Magnetization steps of spins 1/2 and 1 on an octahedron with a bridging site beside each edge

Sites 1…6 have spin s = 1; sites 7…18 have spin s = 1/2. H = Σ J Sᵢ·Sⱼ over 36 bonds:
J = 1 on the path 1–2–…–6, 1–3, 1–4, 1–5, 1–7, 1–8, 1–9, 1–10, 2–5, 2–6, 2–7, 2–11, 2–12, 2–13, 3–6, 3–8, 3–11, 3–14, 3–15, 4–6, 4–9, 4–14, 4–16, 4–17, 5–10, 5–12, 5–16, 5–18, 6–13, 6–15, 6–17, 6–18
Bound the lowest energy E(S) of each total spin. With M the total Sᶻ, which M are provably the ground state's in H − hM?

Bounds on E(S) are rounded outwards (lower ones down, upper ones up), and the largest ε is rounded up. Gaps, steps and percentages come from the printed numbers.

The polarized state has E(12) = 12×1 + 24×0.5 = 24. A magnon Σ uᵢS⁻ᵢ lowers this by ε if εuᵢ = Σⱼ J sⱼ(uᵢ − uⱼ). Here Σⱼ J sⱼ is 6 on {1…6} and 2 on {7…18}, which leads to ε(ε − 2)⁶(ε − 4)(ε² − 8ε + 10)³(ε² − 10ε + 15)² = 0. The largest ε is the top root of ε² − 10ε + 15, just under 8.1623 (2-fold). With each spin split into 2s spins 1/2, magnons are bosons whose hard cores and SᶻSᶻ repulsion (J > 0) only raise the energy, so E(12 − k) ≥ 24 − 8.1623k, and ε is the saturation field.

For S = 6, split H − 4M into solvable pieces and their symmetry images, whose minima add up to a lower bound. S(A) sums the spins on the sites A, and a ⊗ b → c gives the sizes of two spins and of their sum. M′ is a piece's own M:
  S₁·S(7,8,9,10) − 2M′ is least at 1 ⊗ 2 → 1: −3 − 2×1 = −5 [6 images]
  0.25 S(1,2,3)² − 0.5M′ is least at spin 0: 0.25×0 − 0.5×0 = 0 [8 images]
Bonds in several pieces get their full J: 2×0.5 = 1 on 1–2 (and bonds equivalent by symmetry). The pieces' fields total 2 + 4×0.5 = 4 on 1…6; 2×2 = 4 on 7…18. Subtract the squares' s(s+1) terms, 12. The sum is −6×5 − 12 = −42, so at M = S, E(S) ≥ −42 + 4S.

A moment bound minimizes ⟨H⟩ requiring only ⟨O†O⟩ ≥ 0 for spin polynomials O of a given degree (at degree 3, scalars and vectors on connected sites), and that S² acts as S(S+1) in the moments used. From degree 2 it also uses two facts about a sector's lowest state: ⟨[H, Sᵢ·Sⱼ×Sₖ]⟩ = 0, and ⟨[O, [H, O]]⟩ ≥ 0 for O = Σ c Sᵢ·Sⱼ. At S = 6 the sizes are 9 (<0.1 s), 287 (0.6 s) and 1836 (9 s) moments. Certified bounds on E(S), with the pieces retuned for each S:
S | multiplets | magnons ≥ | pieces ≥ | degree 1 ≥ | degree 2 ≥ | degree 3 ≥ | trial ≤
11 | 17 | 15.837 | 15.000 | −9.886 | 15.772 | 15.837 | 15.838
10 | 141 | 7.675 | 6.000 | −14.397 | 8.517 | 8.636 | 8.647
9 | 759 | −0.487 | −1.000 | −18.001 | 2.227 | 2.394 | 2.417
8 | 2973 | −8.650 | −8.000 | −20.755 | −3.105 | −2.896 | −2.838
7 | 8997 | −16.812 | −13.910 | −22.760 | −7.486 | −7.248 | −7.127
6 | 21,776 | −24.974 | −18.000 | −24.155 | −10.930 | −10.670 | −10.517
5 | 42,988 | −33.137 | −22.000 | −25.103 | −13.381 | −13.062 | −12.650
4 | 69,777 | −41.299 | −24.000 | −25.741 | −14.985 | −14.626 | −14.112
3 | 92,709 | −49.461 | −24.000 | −26.169 | −15.958 | −15.550 | −15.002
2 | 98,271 | −57.623 | −24.000 | −26.448 | −16.457 | −16.019 | −15.496
1 | 76,473 | −65.786 | −24.000 | −26.618 | −16.653 | −16.216 | −15.806
0 | 29,004 | −73.948 | −24.000 | −26.697 | −16.683 | −16.260 | −16.011

Relative to the spectrum's width, about 24 + 16.011 = 40.011, the worst gaps to the trial energies are 145% for magnons (at S = 0), 25% for pieces (at S = 4), 64% for degree 1 (at S = 11), 2.4% for degree 2 (at S = 2) and 1.4% for degree 3 (at S = 3).

M = S is lowest wherever its trial energy − hS is below the lower bound − hS′ of every other spin S′. That proves these steps below saturation:
  M = 5 between h = −12.65 + 14.626 = 1.976 and −10.67 + 12.65 = 1.98
  M = 6 between h = −10.517 + 13.062 = 2.545 and −7.248 + 10.517 = 3.269
  M = 7 between h = −7.127 + 10.67 = 3.543 and −2.896 + 7.127 = 4.231
  M = 8 between h = −2.838 + 7.248 = 4.41 and 2.394 + 2.838 = 5.232
  M = 9 between h = 2.417 + 2.896 = 5.313 and 8.636 − 2.417 = 6.219
  M = 10 between h = 8.647 − 2.394 = 6.253 and 15.837 − 8.647 = 7.19
  M = 11 between h = 15.838 − 8.636 = 7.202 and 24 − 15.838 = 8.162
The widest of these, at 11/12 of the full M, spans 12% of the saturation field. The table leaves M = 0, 1, 2, 3 and 4 undecided.